A Peierls distortion of the spinless t–V model on a chain with triangles, four-rings and six sites per cell at n = 2/3

Spinless fermions move on an infinite one-dimensional lattice with sites A, B, C, D, E and F in each cell. Each cell's bonds, with the far end's cell offset in brackets, are of three types:
  α: A–B, D–E
  β: A–C, B–C, D–F, E–F
  γ: A–D, B–E, D–A(1), E–B(1)
Coordination numbers are 4 for A, B, D and E, and 2 for C and F.

  H = Σ_bonds [−t T_ij + V n_i n_j],

with T_ij = c†_i c_j + h.c. and n_i = c†_i c_i. Here t = 1 and V = 1.5. There are n = 2/3 fermions per site, or 4 per cell, and e is the ground-state energy per site. A static distortion multiplies t by 1 + u on A–D and B–E, and by 1 − u on D–A(1) and E–B(1), at an elastic cost Ku² per site, with |u| ≤ 1. For which K does the minimum of Φ = e(u) + Ku² provably lie at u ≠ 0, and where?

Bounds on e, Φ and |u| are rounded outwards (lower ones down, upper ones up), and the limits on K down. Gaps come from the printed numbers.

Lower bounds come from Anderson's argument. In a symmetry-averaged state equivalent terms have equal means, so one cell of H − μ Σ n_i has the same mean as any cluster operator h with the same total coefficient for each type of term. That mean is at least the lowest level of h over all particle numbers. The equivalent sites are A ~ B ~ D ~ E and C ~ F. At u ≠ 0 only the symmetries that keep the distortion count, so some types split. The coefficients are optimized on the sites A0 B0 D0 E0 F0 A1, and then on A0 B0 D0 E0 F0 A1 B1 C1 D1 E1 F1 A2 B2, there with T_ij and n_i n_j allowed on further pairs, in 5 s a point. Sites are named by position, so B1 is site B of cell 1. Upper bounds are from matrix-product states of bond dimension up to 56. The gap between the two is given relative to the energy 0.9315 that the undistorted trial state gains over uncorrelated sites, filled at random. At u = 0 these have energy 1.1111.

At u = 0, with sites numbered from 1 as listed, the coefficients on six sites, at μ = 4.4, round to
  h = −0.34 T_12 − 1.66 T_34 − 2.4 T_35 − 1.6 T_45 − 1.76 T_13 − 0.3 T_24 − 1.94 T_36 − 0.49 n_1 n_2 + 3.49 n_3 n_4 + 3.58 n_3 n_5 + 2.42 n_4 n_5 + 3.76 n_1 n_3 + 0.08 n_2 n_4 + 2.16 n_3 n_6 − 1.84 n_1 + 0.15 n_2 − 9.78 n_3 − 4.82 n_4 − 1.31 n_6 − 8.8 n_5.
With 0, 1, 2, … fermions the lowest levels are about 0.00, −12.78, −17.03, −17.120, −17.127, −17.129, −11.40. The proved minimum gives e ≥ [−17.1293 + 4.4 × 4]/6 ≥ 0.0784. A separate certificate, not shown, has less rounded coefficients, and its own minimum over all particle numbers gives 0.0793.

At u = 0.5, the coefficients on six sites, at μ = 4.56, round to
  h = −0.53 T_12 − 1.47 T_34 − 2.42 T_35 − 1.58 T_45 − 2.42 T_13 − 0.58 T_24 − T_36 − 0.61 n_1 n_2 + 3.61 n_3 n_4 + 3.49 n_3 n_5 + 2.51 n_4 n_5 + 3.09 n_1 n_3 − 0.09 n_2 n_4 + 3 n_3 n_6 − 1.69 n_1 + 0.17 n_2 − 10.09 n_3 − 4.96 n_4 − 1.67 n_6 − 9.12 n_5.
The levels are about 0.00, −13.02, −17.60, −17.904, −17.900, −17.892, −12.36. The proved minimum gives e ≥ [−17.9037 + 4.56 × 4]/6 ≥ 0.0560. A separate certificate with less rounded coefficients gives 0.0563.

The table's other lower bounds, including all those on 13 sites, come from separate certificates that are not shown. Unless stated otherwise, what follows uses the better lower bound in each row.
u | lower bound, 6 sites | lower bound, 13 sites | upper bound | gap
0 | 0.0793 | 0.1514 | 0.1796 | 3.0%
0.1 | 0.0790 | 0.1503 | – | –
0.2 | 0.0783 | 0.1467 | 0.1702 | 2.5%
0.3 | 0.0744 | 0.1390 | 0.1558 | 1.8%
0.4 | 0.0670 | 0.1251 | 0.1359 | 1.2%
0.5 | 0.0563 | 0.1065 | 0.1134 | 0.74%
0.6 | 0.0425 | 0.0844 | 0.0888 | 0.47%
0.8 | 0.0067 | 0.0331 | 0.0350 | 0.20%
1 | −0.0368 | −0.0247 | – | –

The lattice distorts if some trial state has Φ below the lower bound at u = 0:
  u = 0.2: 0.1702 is too high
  u = 0.3: 0.1558 is too high
  u = 0.4: (0.1514 − 0.1359)/0.4² proves it for K < 0.096
  u = 0.5: (0.1514 − 0.1134)/0.5² proves it for K < 0.152
  u = 0.6: (0.1514 − 0.0888)/0.6² proves it for K < 0.173
  u = 0.8: (0.1514 − 0.0350)/0.8² proves it for K < 0.181
So u ≠ 0 for every K < 0.181. The bound from six sites would reach K < 0.069. If the trial energy at u = 0 were exact, the limit would be 0.273.

A symmetry reverses u, and e is concave in u since H is linear in it. So between grid points e lies above the chords of the lower bounds. At K = 0.15 the best trial state has Φ ≤ 0.0350 + 0.15 × 0.8² ≤ 0.1310.
range of u | slope of the chord | Φ is at least | verdict
0 to 0.1 | −0.011 | 0.1511 | excluded
0.1 to 0.2 | −0.036 | 0.1517 | excluded
0.2 to 0.3 | −0.077 | 0.1522 | excluded
0.3 to 0.4 | −0.139 | 0.1491 | excluded
0.4 to 0.5 | −0.186 | 0.1440 | excluded
0.5 to 0.6 | −0.221 | 0.1384 | excluded
0.6 to 0.8 | −0.2565 | 0.1291 | possible
0.8 to 1 | −0.289 | 0.1250 | possible
Solving for the crossings, and rounding outwards, leaves 0.72 ≤ |u| ≤ 1.

At K = 0.1, u = 0.8 gives Φ ≤ 0.0990, which leaves 0.78 ≤ |u| ≤ 1. At K = 0.3, u = 0 gives Φ ≤ 0.1796, which leaves |u| ≤ 0.49. At K = 0.9, u = 0 gives Φ ≤ 0.1796, which leaves |u| ≤ 0.2.